Replacing the long-range repulsion in a C₉H₉ radical with one square by a short-range lower bound

The molecule is C₉H₉, with the SMILES [CH2]C1=CC(C=CC=C)=C1. Its nine carbons, numbered in that order, have one π orbital each, and the nine bonds are 1–2–…–8, 2–9 and 4–9. The Hamiltonian is H = −t Σ hᵢⱼ + U Σ nᵢ↑nᵢ↓ + Σ Vᵢⱼ(nᵢ − 1)(nⱼ − 1), where hᵢⱼ = Σσ (c†ᵢσ cⱼσ + h.c.) hops along a bond. Here t = 2.4 eV and U = 11.13 eV. The geometry is idealized as flat, with bonds of 1.4 Å, regular rings, radial bonds from the rings and 120° angles in the chains; 9–4–5–6, 4–5–6–7 and 5–6–7–8 are trans. The last sum has each pair of atoms once. At r Å apart, Vᵢⱼ is the Mataga–Nishimoto form U/(1 + Ur/14.4) rounded to 0.01 eV, which at the shortest distances gives 5.35 eV at 1.40 Å, 4.40 eV at 1.98 Å and 3.87 eV at 2.425 Å.

E₀ is the lowest energy of this finite Pariser–Parr–Pople model with nine π electrons. How much of the repulsion can a short-range model keep, while staying below it as an operator?

Bounds are rounded outwards (lower ones down, upper ones up), and the uniform repulsion W is rounded down. Errors come from the printed numbers.

Up to one-body terms the repulsion is ½Σᵢⱼ Vᵢⱼnᵢnⱼ, with Vᵢᵢ = U. Some of its rows are:
atom 1: 11.13, 5.35, 3.71, 3.08, 2.37, 2.09, 1.74, 1.56, 3.71
atom 2: 5.35, 11.13, 5.35, 4.40, 3.08, 2.59, 2.09, 1.82, 5.35
atom 3: 3.71, 5.35, 11.13, 5.35, 3.71, 3.28, 2.49, 2.16, 4.40
atom 4: 3.08, 4.40, 5.35, 11.13, 5.35, 3.87, 2.88, 2.34, 5.35
atom 5: 2.37, 3.08, 3.71, 5.35, 11.13, 5.35, 3.87, 2.88, 3.71
atom 6: 2.09, 2.59, 3.28, 3.87, 5.35, 11.13, 5.35, 3.87, 2.83
atom 7: 1.74, 2.09, 2.49, 2.88, 3.87, 5.35, 11.13, 5.35, 2.29
atom 8: 1.56, 1.82, 2.16, 2.34, 2.88, 3.87, 5.35, 11.13, 1.92

Put xᵢ = nᵢ − 1, so that Σxᵢ = 0; all eigenvalues below are on such neutral vectors. If V − W is positive semidefinite on them, dropping ½x·(V − W)x can only lower the energy. This is Onsager's argument, and it leaves the repulsion W and a one-body potential. The simpler model's ground state, tried in the full H, also gives an upper bound. A uniform on-site W can be as large as V's least eigenvalue, 4.628 eV, whose charge pattern is (0.12, −0.47, 0.41, −0.57, 0.31, −0.19, 0.06, −0.04, 0.37). With W = 4.62 eV, the dropped term's mean in H's numerical ground state is spread over V's eigenvectors as follows.

eigenvalue v | ⟨x²⟩ along it | ½(v − 4.62)⟨x²⟩
4.628 | 0.4729 | 0.002
5.023 | 0.4805 | 0.097
5.254 | 0.4276 | 0.136
6.056 | 0.3916 | 0.281
6.753 | 0.2508 | 0.267
7.496 | 0.1917 | 0.276
9.978 | 0.1377 | 0.369
15.654 | 0.0399 | 0.220

A small semidefinite program then chooses, for each of three ranges, a W that is positive semidefinite on neutral vectors and makes that mean nearly least, and V − W ⪰ 0 is checked exactly after rounding. The table has each entry where some W isn't 0.

atom or pair | V | W on-site | W up to one bond | W up to two bonds
1 | 11.13 | 7.45 | 7.57 | 9.49
2 | 11.13 | 3.55 | 5.59 | 8.55
3 | 11.13 | 5.70 | 6.51 | 6.54
4 | 11.13 | 3.20 | 6.38 | 5.80
5 | 11.13 | 5.73 | 5.83 | 7.18
6 | 11.13 | 4.37 | 5.30 | 8.20
7 | 11.13 | 4.83 | 7.16 | 8.00
8 | 11.13 | 6.00 | 8.25 | 7.73
9 | 11.13 | 6.22 | 6.41 | 7.92
1–2 | 5.35 | 0 | 1.12 | 3.38
2–3 | 5.35 | 0 | 0.54 | 1.87
2–9 | 5.35 | 0 | 0.67 | 2.49
3–4 | 5.35 | 0 | 0.91 | 0.51
4–5 | 5.35 | 0 | 1.08 | 1.14
4–9 | 5.35 | 0 | 1.10 | 1.16
5–6 | 5.35 | 0 | 0.36 | 2.01
6–7 | 5.35 | 0 | 0.62 | 2.56
7–8 | 5.35 | 0 | 2.13 | 2.23
1–3 | 3.71 | 0 | 0 | 0.92
1–9 | 3.71 | 0 | 0 | 1.48
2–4 | 4.40 | 0 | 0 | 0.60
3–5 | 3.71 | 0 | 0 | −0.13
3–9 | 4.40 | 0 | 0 | 0.60
4–6 | 3.87 | 0 | 0 | 0.28
5–7 | 3.87 | 0 | 0 | 0.78
5–9 | 3.71 | 0 | 0 | 0.35
6–8 | 3.87 | 0 | 0 | 1.19

Each interacting model's energy is certified by Barta's inequality in Lieb's cone of spin-reflection-positive states, in about 0.05 s. The best determinant found gives −13.754 eV, which is 1.578 eV above the last row's upper bound. Errors are measured from that bound, as shares of this correlation energy.

W | largest eigenvalue of V − W | dropped term's mean in H's state | Σ⟨nᵢ↑nᵢ↓⟩ in the simpler model | E₀ ≥ | E₀ ≤ | lower bound's error
none (Hartree) | 15.65 | 7.175 | 2.12 | −25.401 | −12.171 | 638%
uniform on-site | 11.03 | 1.648 | 1.42 | −17.217 | −15.036 | 119%
on-site | 10.52 | 1.137 | 1.34 | −16.624 | −15.136 | 82%
up to one bond | 7.34 | 0.542 | 1.27 | −15.914 | −15.286 | 37%
up to two bonds | 3.66 | 0.212 | 1.22 | −15.553 | −15.323 | 14%
all of V | 0.00 | 0.000 | 1.20 | −15.333 | −15.332 | –

Cutting V off in the fluctuations x, while keeping the one-body potential, isn't safe. Taking U alone or U and the bonds' Vᵢⱼ as W leaves least eigenvalues of −6.50 and −7.31 eV in V − W, and gives energies of about −10.610 and −15.219 eV, both above E₀.